Weighted clusters for the spin-1/2 Heisenberg model in a field on the line graph of the hyperkagome lattice, J = (1, 1, 1), h = 0.8

Spins 1/2 sit on the infinite line graph of the hyperkagome lattice (a site on each of its bonds, with two sites joined if those bonds meet). Its 3D cell has twelve sites (A1 to A12), and A7(0,0,−1) is A7 shifted by (0,0,−1) cells. Each cell's 36 bonds form three symmetry classes:
class 1, J₁ = 1: A1–A2, A1–A4, A2–A4, A3–A6, A3–A8, A5–A9, A5–A11, A6–A8, A7–A10, A7–A12, A9–A11, A10–A12 (making triangles)
class 2, J₂ = 1: A1–A3, A1–A7(0,0,−1), A2–A8, A2–A11, A3–A7, A4–A5, A4–A12(0,0,−1), A5–A12(0,−1,−1), A6–A9(−1,0,0), A6–A10, A8–A11(−1,0,0), A9–A10(0,−1,−1) (making chains)
class 3, J₃ = 1: A1–A8, A1–A12(0,0,−1), A2–A3, A2–A5, A3–A10, A4–A7(0,0,−1), A4–A11, A5–A10(0,−1,−1), A6–A7, A6–A11(−1,0,0), A8–A9(−1,0,0), A9–A12(0,−1,−1) (making chains)
H = Σ J Sᵢ·Sⱼ − h Σ Sᶻᵢ counts each bond once, with h = 0.8 and ħ = 1. Bound the ground-state energy per site, e.

Bounds are rounded outwards (lower ones down, upper ones up), and a tiny safety margin can shift even round values. Gaps and percentages come from the printed numbers.

Let c₁, c₂, c₃ be the means of ⟨S·S⟩ over each class and m that of ⟨Sᶻ⟩ over the sites. Then e = c₁ + c₂ + c₃ − 0.8 m. Let each bond take the field (2/15)|J| from each end. One bond splits by its total Sᶻ, with levels −0.75, 0.25, 7/60, 23/60. Term by term, e ≥ −3 × 0.75 = −2.2500.

Any state bounds e from above. These repeat a unit along the given cell vectors, perhaps with commuting or disjoint gates on top, so that interval arithmetic can evaluate them on the infinite lattice.
optimized unit | repeated by | e ≤
twelve unentangled spins | (1,0,0) (0,1,0) (0,0,1) | −0.29 + 10⁻⁶
twelve spins with 36 commuting gates exp(−iθSᶻSᶻ), one a bond, in local axes | (1,0,0) (0,1,0) (0,0,1) | −0.4534
one 12-site cluster | (1,0,0) (0,1,0) (0,0,1) | −0.4757
one 12-site cluster joined by three 4-site gates | (1,0,0) (0,1,0) (0,0,1) | −0.4933

For Anderson's cluster bound, spread one cell's total couplings, 12 for c₁, 12 for c₂, 12 for c₃ and −9.6 for m, over the matching terms in a cluster, to make an operator W. Averaged over its symmetry copies, ⟨W⟩ = 12e in the ground state, so e ≥ λ/12 for its lowest eigenvalue λ. The weights can be tuned, and other terms added with weights that cancel over equivalent places, since neither changes that average. These are six of 50 clusters tried with tuned weights, each the best trade-off of bound and simplicity in its size range, except V, picked as a weaker contrast:
I, a tetrahedron: A1, A2, A3, A8
II, A1 with its six neighbours: A1, A2, A4, A8, A12(0,0,−1), A3, A7(0,0,−1)
III, a class-1 triangle with its six neighbours: A1, A2, A4, A3, A5, A8, A11, A7(0,0,−1), A12(0,0,−1)
IV, a class-1 triangle with its six neighbours and three further sites: A1, A2, A4, A3, A5, A8, A11, A7(0,0,−1), A12(0,0,−1), A6, A9, A10(0,0,−1)
V, a tetrahedron with eight of its ten neighbours: A1, A2, A3, A8, A5, A10, A9(−1,0,0), A12(0,0,−1), A7, A11, A7(0,0,−1), A11(−1,0,0)
VI, a tetrahedron with its ten neighbours: A1, A2, A3, A8, A4, A6, A5, A10, A9(−1,0,0), A12(0,0,−1), A7, A11, A7(0,0,−1), A11(−1,0,0)

The table has certified lower bounds on e, with the number of free weights in brackets. The gap is from a row's best bound to the best trial state's energy, relative to that energy's magnitude, 0.4933.
cluster | sites | bonds by class | equal weights | tuned weights | added pair terms | added three-site terms | gap | seconds
I | 4 | 2+2+2 | −0.7501 | none free | none free | none free | 52% | <0.1
II | 7 | 5+4+4 | −0.7284 | −0.5978 (7) | −0.5954 (17) | −0.5930 (39) | 20% | 0.4
III | 9 | 6+6+6 | −0.6541 | −0.5763 (2) | −0.5751 (4) | −0.5749 (8) | 17% | 0.5
IV | 12 | 12+6+6 | −0.8362 | −0.5763 (4) | −0.5751 (10) | −0.5741 (32) | 16% | 5
V | 12 | 6+6+6 | −0.7501 | −0.7501 (5) | −0.7501 (21) | −0.7501 (74) | 52% | 1
VI | 14 | 10+10+10 | −0.6136 | −0.5606 (9) | −0.5586 (33) | not run | 13% | 9
On VI, tuned weights close 44% of the gap from −0.6136 and added pair terms 1.7%. The 9 sites of III beat the 12 of V by 0.1752.

Number the sites of VI from 1 to 14. Each row's terms share its weight evenly.
for | terms | equal weight | mean in a ground state of that W | tuned weight
c₁ | 1–2, 3–4 | 2.4 | −0.328 | 4.07
c₁ | 1–5, 2–5, 3–6, 4–6 | 4.8 | −0.108 | 5.4
c₁ | 7–12, 8–11, 9–14, 10–13 | 4.8 | −0.250 | 2.53
c₂ | 1–3, 2–4 | 2.4 | −0.039 | 4.26
c₂ | 1–13, 2–12, 3–11, 4–14 | 4.8 | −0.213 | 3.89
c₂ | 5–7, 5–10, 6–8, 6–9 | 4.8 | −0.195 | 3.85
c₃ | 1–4, 2–3 | 2.4 | −0.068 | 4.26
c₃ | 1–10, 2–7, 3–8, 4–9 | 4.8 | −0.213 | 3.89
c₃ | 5–12, 5–13, 6–11, 6–14 | 4.8 | −0.195 | 3.85
m | 1, 2, 3, 4 | −96/35 | 0.045 | −5.49
m | 5, 6 | −48/35 | −0.160 | −1.84
m | 7, 8, 9, 10 | −96/35 | 0.142 | −1.14
m | 11, 12, 13, 14 | −96/35 | 0.142 | −1.13
Equal weights let m be −0.160 on site 5 but 0.142 on the equivalent site 11. Tuning gives these two terms the weights −0.92 and −0.28, and both means become 0.068 in a mixture of the tuned W's lowest states. For total Sᶻ = −2, −1, 0, 1, 2, W's lowest levels are −6.0226, −6.5988, −6.7274, −6.7273, −6.6055, and no other sector goes below the least of them. With these rounded weights, interval Cholesky factorization proves W ≥ −6.7274, so e ≥ −0.5607. The table's −0.5606 comes from a separate certificate, with the weights tuned to seven decimals.

The best lower bound is the table's entry for VI with added pair terms, whose certificate isn't printed. So −0.5586 ≤ e ≤ −0.4933, which is 0.2033 to 0.2686 below the unentangled state's −0.29. Diagonalizing 12 sites with periods (1,0,0) (0,1,0) (0,0,1) gives an uncertified −0.5372.
uncertified mean | optimum of cluster VI | best trial state | difference × coefficient in e
c₁ | −0.0422 | −0.1518 | −0.1096
c₂ | −0.2345 | −0.1342 | 0.1003
c₃ | −0.2342 | −0.1503 | 0.0839
m | 0.0597 | 0.0713 | −0.0093
The last column adds up to 0.0653, which is cluster VI's gap.

Retuning cluster III, without added terms, at other values of h gives these bounds, beside its uncertified means:
h | e ≥ | c₁ | c₂ | c₃ | m
0.2 | −0.5490 | −0.05 | −0.25 | −0.25 | 0.02
0.4 | −0.5549 | −0.04 | −0.25 | −0.25 | 0.04
0.6 | −0.5640 | −0.03 | −0.25 | −0.25 | 0.05
1 | −0.5921 | −0.02 | −0.24 | −0.24 | 0.09
1.2 | −0.6120 | −0.01 | −0.24 | −0.24 | 0.11
1.6 | −0.6620 | 0.04 | −0.24 | −0.24 | 0.13
Used as a trial state at another h, the original ground state has energy e + (−m)(h − 0.8), which can't be below that row's bound. Since e ≤ −0.4933, h = 1.6 gives m ≤ (−0.6620 + 0.4933)/(−0.8) ≤ 0.211 and h = 0.2 gives m ≥ (−0.5490 + 0.4933)/0.6 ≥ −0.093.